Beyond T2 with three-electron density matrices: carbon disulfide (CS₂), (8e, 8o)

The model geometry is linear, with these bond lengths in Å: each C–S 1.56. H is the Coulomb Hamiltonian of 8 electrons in the 8 natural orbitals of a ¹Ag CASSCF/cc-pVDZ solution, with 15 inner orbitals (5 ag, 2 b₂g, 2 b₃g, 4 b₁u, 1 b₂u, 1 b₃u) kept full. This finite model is defined by its integrals in double precision, and its lower bounds say nothing about the continuum.

Orbitals (D2h labels; main atomic weights):
1 (b₁u): σ(C–S); S 3p 50%, C 2p 48%
2 (ag): σ(C–S); S 3p 49%, C 2s 48%
3 (b₂u), 4 (b₃u): π(C–S); S 3p 56%, C 2p 43%
5 (b₂u), 6 (b₃u): π*(C–S); C 2p 54%, S 3p 42%
7 (ag): σ*(C–S); S 3p 47%, C 2s 39%
8 (b₁u): σ*(C–S); S 3p 42%, C 2p 37%

The determinant Φ with occupations |22220000⟩ lies at −832.9237 hartree. E is H's lowest singlet eigenvalue, in millihartree (mEh) from there, and −E will be called the correlation energy. How much of the gap that the two-electron conditions leave do the four three-electron conditions close, and which of them matter?

Energy bounds are rounded outwards (lower ones down, upper ones up). The gaps and percentages that follow come from the printed numbers, except the last sentence's shares, which are rounded to add up to 100%.

⟨H⟩ is linear in the one- and two-electron density matrices (the moments), so its minimum under conditions that every state obeys is a lower bound, here certified in interval arithmetic. The minimizing moments are called the optimum. With annihilators a, occupations n = a†a and their total N, ⟨B†B⟩ ≥ 0 for any linear combination B of monomials aa (D), a†a† (Q) or a†a (G). For aaa (T1) or a†aa (T2), the three-electron terms cancel in ⟨B†B + BB†⟩ ≥ 0. The moments are spin-invariant, and obey the sum rules ⟨X(N − 8)⟩ = ⟨XS_z⟩ = 0 for X = 1 or a†a.

Full CI (276 ¹Ag functions) gives a state Ψ with the leading weights |22220000⟩ 0.943, |22111100⟩ 0.0096, |22022000⟩ 0.0068, |22200200⟩ 0.0068, |21121010⟩ 0.0054, |21210110⟩ 0.0054. Ψ proves E ≤ −100.8305 and is numerically exact, so a lower bound's gap to that is its own slack. With two-electron moments alone:
conditions | E ≥ | gap | gap over −E | seconds
DQG | −111.07 | 10.2395 | 10% | 0.2
DQG+T1 | −104.69 | 3.8595 | 3.8% | 0.5
DQG+T1+T2 | −101.277 | 0.4465 | 0.44% | 1.3

T1 and T2 each ask only that a sum of two squares be positive. With three-electron moments as further unknowns, each square can be held positive alone: ⟨B†B⟩ ≥ 0 for B of type aaa (D3) and a†a†a† (Q3), which add up to T1, and a†aa (E3) and a†a†a (F3), which add up to T2. The sum rules, now also with X = a†a†aa, tie the 56 electron triples to the 28 pairs. The unknowns grow from 220 to 2,396, and the new conditions are matrices of these sizes, by spatial symmetry.
operators | ag | b₁g | b₂g | b₃g | au | b₁u | b₂u | b₃u
D3, Q3, spin 1/2 | 26 | 16 | 16 | 16 | 16 | 26 | 26 | 26
D3, Q3, spin 3/2 | 6 | 8 | 8 | 8 | 8 | 6 | 6 | 6
E3, F3, spin 1/2 | 80 | 48 | 48 | 48 | 48 | 80 | 80 | 80
E3, F3, spin 3/2 | 32 | 24 | 24 | 24 | 24 | 32 | 32 | 32

Each line below adds some of them to DQG+T1+T2. An eigenvalue is the least value of a condition's mean square over B with coefficients of norm 1, and the last column has those below −10⁻⁵ of the conditions left out, at the optimum found. That optimum is uncertified. Its three-electron moments do not enter ⟨H⟩ and need not be unique, so one violated inequality can sometimes be mended at no cost, even where the whole condition cannot.
added | E ≥ | gap over −E | share of the DQG+T1+T2 gap closed | seconds | eigenvalues
D3 and Q3 | −101.277 | 0.44% | 0% | 20 | E3 −0.0041, F3 −0.0044
E3 | −100.9260 | 0.095% | 79% | 18 | Q3 −0.00025, F3 −0.00043
F3 | −100.9280 | 0.097% | 78% | 26 | D3 −0.00024, E3 −0.00035
E3 and F3 | −100.8591 | 0.028% | 94% | 26 | –
all four | −100.8589 | 0.028% | 94% | 25 | –

With D3 and Q3, the optimum violates F3, for example on orbitals 1, 2 [σ(C–S)], 3, 4 [π(C–S)], 5, 6 [π*(C–S)] and 7, 8 [σ*(C–S)]. Take B₁ = a†₃↑a†₇↑a₅↓, B₂ = a†₄↑a†₇↑a₆↓, B₃ = a†₁↑a†₇↑a₈↓ and B₄ = a†₂↑a†₇↑a₇↓.
rounded mean of | Ψ | optimum
B₁†B₁ = (1−n₃↑)n₅↓(1−n₇↑) = n₅↓ − n₃↑n₅↓ − n₅↓n₇↑ + n₃↑n₅↓n₇↑ | 0.007891 | 0.008306
B₂†B₂ = (1−n₄↑)n₆↓(1−n₇↑) | 0.007891 | 0.008306
B₃†B₃ = (1−n₁↑)(1−n₇↑)n₈↓ | 0.002292 | 0.002452
B₄†B₄ = (1−n₂↑)(1−n₇↑)n₇↓ | 0.001382 | 0.001466
B₁†B₂ = −(1−n₇↑)a†₄↑a†₅↓a₆↓a₃↑ | −0.003150 | −0.003544
B₁†B₃ = −(1−n₇↑)a†₁↑a†₅↓a₈↓a₃↑ | 0.001455 | 0.001634
B₁†B₄ = −(1−n₇↑)a†₂↑a†₅↓a₇↓a₃↑ | 0.002390 | 0.002618
B₂†B₃ = −(1−n₇↑)a†₁↑a†₆↓a₈↓a₄↑ | −0.001455 | −0.001634
B₂†B₄ = −(1−n₇↑)a†₂↑a†₆↓a₇↓a₄↑ | −0.002390 | −0.002618
B₃†B₄ = −(1−n₇↑)a†₂↑a†₈↓a₇↓a₁↑ | 0.001397 | 0.001548
For B = B₁ − B₂ + 3B₃ − 7B₄, the last column gives ⟨B†B⟩ = 0.008306 + 0.008306 + 9×0.002452 + 49×0.001466 + 2×0.003544 + 6×0.001634 − 14×0.002618 + 6×0.001634 − 14×0.002618 − 42×0.001548 = −0.001110, against 0.002294 in Ψ. T2 lets this pass, because the optimum's ⟨BB†⟩ is about 0.10, which makes up for it. Imposing this 4×4 block alone gains next to nothing.

With E3, the optimum violates F3, for example on orbitals 1 [σ(C–S)], 3, 4 [π(C–S)], 5, 6 [π*(C–S)] and 8 [σ*(C–S)]. Take B₁ = a†₃↑a†₄↑a₁↓, B₂ = a†₁↑a†₆↑a₅↓, B₃ = a†₃↑a†₆↑a₈↓ and B₄ = a†₁↑a†₄↑a₃↓.
rounded mean of | Ψ | optimum
B₁†B₁ = n₁↓(1−n₃↑)(1−n₄↑) = n₁↓ − n₁↓n₃↑ − n₁↓n₄↑ + n₁↓n₃↑n₄↑ | 0.001950 | 0.001914
B₂†B₂ = (1−n₁↑)n₅↓(1−n₆↑) | 0.001789 | 0.001797
B₃†B₃ = (1−n₃↑)(1−n₆↑)n₈↓ | 0.001772 | 0.001773
B₄†B₄ = (1−n₁↑)n₃↓(1−n₄↑) | 0.001059 | 0.001036
B₁†B₂ = a†₁↓a₄↑a₃↑a†₁↑a†₆↑a₅↓ = −a†₁↑a†₁↓a†₆↑a₅↓a₄↑a₃↑ | 0.000227 | 0.000220
B₁†B₃ = (1−n₃↑)a†₁↓a†₆↑a₈↓a₄↑ | 0.001776 | 0.001788
B₁†B₄ = −(1−n₄↑)a†₁↑a†₁↓a₃↓a₃↑ | −0.000021 | 0.000116
B₂†B₃ = −(1−n₆↑)a†₃↑a†₅↓a₈↓a₁↑ | 0.000458 | 0.000469
B₂†B₄ = (1−n₁↑)a†₄↑a†₅↓a₆↑a₃↓ | 0.001318 | 0.001339
B₃†B₄ = a†₈↓a₆↑a₃↑a†₁↑a†₄↑a₃↓ = −a†₁↑a†₄↑a†₈↓a₆↑a₃↓a₃↑ | 0.000164 | 0.000168
For B = B₁ + B₂ − B₃ − B₄, the last column gives ⟨B†B⟩ = 0.001914 + 0.001797 + 0.001773 + 0.001036 + 2×0.000220 − 2×0.001788 − 2×0.000116 − 2×0.000469 − 2×0.001339 + 2×0.000168 = −0.000128, against 0.000290 in Ψ. T2 lets this pass, because the optimum's ⟨BB†⟩ is about 0.018, which makes up for it. Imposing this 4×4 block alone gains next to nothing.

With F3, the optimum violates E3, for example on orbitals 1, 2 [σ(C–S)], 4 [π(C–S)], 6 [π*(C–S)] and 7, 8 [σ*(C–S)]. Take B₁ = a†₄↓a₈↑a₂↑, B₂ = a†₁↓a₆↑a₂↑, B₃ = a†₈↓a₇↑a₆↑ and B₄ = a†₆↓a₈↑a₇↑.
rounded mean of | Ψ | optimum
B₁†B₁ = n₂↑(1−n₄↓)n₈↑ = n₂↑n₈↑ − n₂↑n₄↓n₈↑ | 0.001851 | 0.001870
B₂†B₂ = (1−n₁↓)n₂↑n₆↑ | 0.001854 | 0.001868
B₃†B₃ = n₆↑n₇↑(1−n₈↓) | 0.000745 | 0.000728
B₄†B₄ = (1−n₆↓)n₇↑n₈↑ | 0.000299 | 0.000304
B₁†B₂ = −n₂↑a†₁↓a†₈↑a₆↑a₄↓ | −0.000462 | −0.000476
B₁†B₃ = a†₂↑a†₈↑a₄↓a†₈↓a₇↑a₆↑ = −a†₂↑a†₈↑a†₈↓a₇↑a₆↑a₄↓ | −0.000125 | −0.000132
B₁†B₄ = n₈↑a†₂↑a†₆↓a₇↑a₄↓ | 0.000688 | 0.000693
B₂†B₃ = −n₆↑a†₂↑a†₈↓a₇↑a₁↓ | 0.001085 | 0.001095
B₂†B₄ = a†₂↑a†₆↑a₁↓a†₆↓a₈↑a₇↑ = −a†₂↑a†₆↑a†₆↓a₈↑a₇↑a₁↓ | −0.000081 | −0.000077
B₃†B₄ = n₇↑a†₆↑a†₆↓a₈↓a₈↑ | 0.000017 | 0.000111
For B = B₁ − B₂ + 2B₃ − 3B₄, the last column gives ⟨B†B⟩ = 0.001870 + 0.001868 + 4×0.000728 + 9×0.000304 + 2×0.000476 − 4×0.000132 − 6×0.000693 − 4×0.001095 − 6×0.000077 − 12×0.000111 = −0.000522, against 0.000642 in Ψ. T2 lets this pass, because the optimum's ⟨BB†⟩ is about 0.10, which makes up for it. Imposing this 4×4 block alone gains next to nothing.

The optima can be compared with Ψ. In this selection, n with no arrow counts both spins, and S is an orbital's spin.
rounded mean of | Ψ | all four | DQG+T1+T2 | DQG
n₁ | 1.979 | 1.979 | 1.979 | 1.977
n₂ | 1.975 | 1.975 | 1.975 | 1.971
n₃, n₄ | 1.963 | 1.963 | 1.963 | 1.956
n₅, n₆ | 0.039 | 0.039 | 0.040 | 0.045
n₇ | 0.022 | 0.022 | 0.022 | 0.028
n₈ | 0.020 | 0.020 | 0.020 | 0.022
a†₅↑a†₅↓a₃↓a₃↑ | −0.084 | −0.084 | −0.085 | −0.090
a†₈↑a†₈↓a₁↓a₁↑ | −0.045 | −0.045 | −0.045 | −0.050
a†₅↑a†₅↓a₂↓a₂↑ | −0.036 | −0.036 | −0.037 | −0.069
S₃·S₅ | −0.013 | −0.013 | −0.013 | −0.011
S₁·S₈ | −0.009 | −0.009 | −0.009 | −0.009

So −100.8589 ≤ E ≤ −100.8305. The three-electron conditions divide the gap by about 0.4465/0.0284 = 16, for 19 times the run time. What is left is the sum of the certificate's squares in Ψ. In the one found, before rounding, F3 holds 52%, E3 holds 46% and the others 2%.